Concavity between exact solutions for a sextic potential in three dimensions

(a) A particle in three dimensions has H = −∇² + V with V = 9r⁶ + 6r⁴ − 34r² (ħ²/2m = 1). E₀ is its lowest energy. Enclose E₀ using nearby potentials whose lowest states are known in closed form.
(b) A particle in three dimensions has H = −∇² + V with V = 9r⁶ + 6r⁴ − 40r² (ħ²/2m = 1). E₀ is its lowest energy with angular momentum ℓ = 1. The rest is as in (a).

Bounds, including those on roots, are rounded outwards (lower ones down, upper ones up). Gaps and percentages come from the rounded numbers as printed.

(a) The ground state has no node, so work among radial states. Here ∇²ψ = ψ″ + 2ψ′/r, with weight r².

Let λ be the coefficient of r² in V, here −34. The lowest level E(λ) is a minimum of linear functions, so it is concave. With φ = e^(−3r⁴/4 − r²/2),
  Hφ = [(λ + 14)r² + 3]φ
  H(r²φ) = [(λ + 26)r⁴ + 7r² − 6]φ
  H(r⁴φ) = [(λ + 38)r⁶ + 11r⁴ − 20r²]φ
  H(r⁶φ) = [(λ + 50)r⁸ + 15r⁶ − 42r⁴]φ
At λ = −12N − 14, H keeps polynomials of degree N in r², times φ. The N + 1 eigenfunctions so found have at most N nodes, so they are the lowest.

N = 0, λ = −14: E = 3.

N = 1, λ = −26: the matrix [[3, −6], [−12, 7]] has the characteristic polynomial E² − 10E − 51, with lowest root 5 − 2√19, between −3.7178 and −3.7177.

N = 2, λ = −38: the matrix [[3, −6, 0], [−24, 7, −20], [0, −12, 11]] has the characteristic polynomial E³ − 21E² − 253E + 2073, with lowest root between −12.5016 and −12.5015.

N = 3, λ = −50: the matrix [[3, −6, 0, 0], [−36, 7, −20, 0], [0, −24, 11, −42], [0, 0, −12, 15]] has the characteristic polynomial E⁴ − 36E³ − 754E² + 17100E + 44505, with lowest root between −23.5264 and −23.5263.

The chord from N = 1 to 2 lies under the curve, so E₀ ≥ (1/3)(−3.7178) + (2/3)(−12.5016) ≥ −9.5737. The chord from N = 3 to 2, continued, lies over it: E₀ ≤ (4/3)(−12.5015) − (1/3)(−23.5264) ≤ −8.8265. The chord from N = 0 to 1, continued, lies over it: E₀ ≤ (5/3)(−3.7177) − (2/3)(3) ≤ −8.1961.

A rough trial state does no better. Take ψ = (1 + 27r²/2)φ with φ = e^(−9r²/4), so that ψ′/φ = 45r/2 − 243r³/4. Averaging over the normalized φ², ⟨rⁿ⁺²⟩/⟨rⁿ⟩ = (n + 3)/9, so ⟨r²⟩ = 1/3, ⟨r⁴⟩ = 5/27, ⟨r⁶⟩ = 35/243, ⟨r⁸⟩ = 35/243 and ⟨r¹⁰⟩ = 385/2187. Then
  norm = ⟨729r⁴/4 + 27r² + 1⟩ = 135/4 + 9 + 1 = 175/4
  kinetic = ⟨59049r⁶/16 − 10935r⁴/4 + 2025r²/4⟩ = 8505/16 − 2025/4 + 675/4 = 3105/16
  potential = ⟨6561r¹⁰/4 + 2673r⁸/2 − 12051r⁶/2 − 912r⁴ − 34r²⟩ = 1155/4 + 385/2 − 46865/54 − 1520/9 − 34/3 = −61219/108
and E₀ ≤ (3105/16 − 61219/108)/(175/4) < −8.5206.

So −9.5737 ≤ E₀ ≤ −8.8265, a gap of 7.6% of the zero-point energy (9.87). Numerically (uncertified) E₀ ≈ −9.32508. On the same scale the lower bound misses it by 2.5%, and the upper bounds −8.8265, −8.1961 and −8.5206 by 5.1%, 11% and 8.2%.

(b) Writing ψ = rYf(r), with Y a spherical harmonic, makes f a radial function in 5 dimensions, with ∇²f = f″ + 4f′/r and weight r⁴.

Let λ be the coefficient of r² in V, here −40. With φ = e^(−3r⁴/4 − r²/2),
  Hφ = [(λ + 20)r² + 5]φ
  H(r²φ) = [(λ + 32)r⁴ + 9r² − 10]φ
  H(r⁴φ) = [(λ + 44)r⁶ + 13r⁴ − 28r²]φ
  H(r⁶φ) = [(λ + 56)r⁸ + 17r⁶ − 54r⁴]φ
At λ = −12N − 20, H keeps polynomials of degree N in r², times φ.

N = 0, λ = −20: E = 5.

N = 1, λ = −32: the matrix [[5, −10], [−12, 9]] has the characteristic polynomial E² − 14E − 75, with lowest root 7 − 2√31, between −4.1356 and −4.1355.

N = 2, λ = −44: the matrix [[5, −10, 0], [−24, 9, −28], [0, −12, 13]] has the characteristic polynomial (E + 15)(E² − 42E + 281), with lowest root −15.

N = 3, λ = −56: the matrix [[5, −10, 0, 0], [−36, 9, −28, 0], [0, −24, 13, −54], [0, 0, −12, 17]] has the characteristic polynomial E⁴ − 44E³ − 994E² + 30212E + 77385, with lowest root between −27.6829 and −27.6828.

The chord from N = 1 to 2 lies under the curve, so E₀ ≥ (1/3)(−4.1356) + (2/3)(−15) ≥ −11.3786. The chord from N = 3 to 2, continued, lies over it: E₀ ≤ (4/3)(−15) − (1/3)(−27.6829) ≤ −10.7723. The chord from N = 0 to 1, continued, lies over it: E₀ ≤ (5/3)(−4.1355) − (2/3)(5) ≤ −10.2258.

A rough trial state does no better. Take f = φ = r³ e^(−3r²), so that f′/φ = 3/r − 6r. Averaging over the normalized φ², ⟨rⁿ⁺²⟩/⟨rⁿ⟩ = (n + 11)/12, so ⟨1/r²⟩ = 4/3, ⟨r²⟩ = 11/12, ⟨r⁴⟩ = 143/144 and ⟨r⁶⟩ = 715/576. Then
  kinetic = ⟨36r² − 36 + 9/r²⟩ = 33 − 36 + 12 = 9
  potential = ⟨9r⁶ + 6r⁴ − 40r²⟩ = 715/64 + 143/24 − 110/3 = −3751/192
and E₀ ≤ 9 − 3751/192 = −2023/192 < −10.5364.

So −11.3786 ≤ E₀ ≤ −10.7723, a gap of 4.4% of the height above the bottom of the well (13.8). Numerically (uncertified) E₀ ≈ −11.17781. On the same scale the lower bound misses it by 1.5%, and the upper bounds −10.7723, −10.2258 and −10.5364 by 2.9%, 6.9% and 4.6%.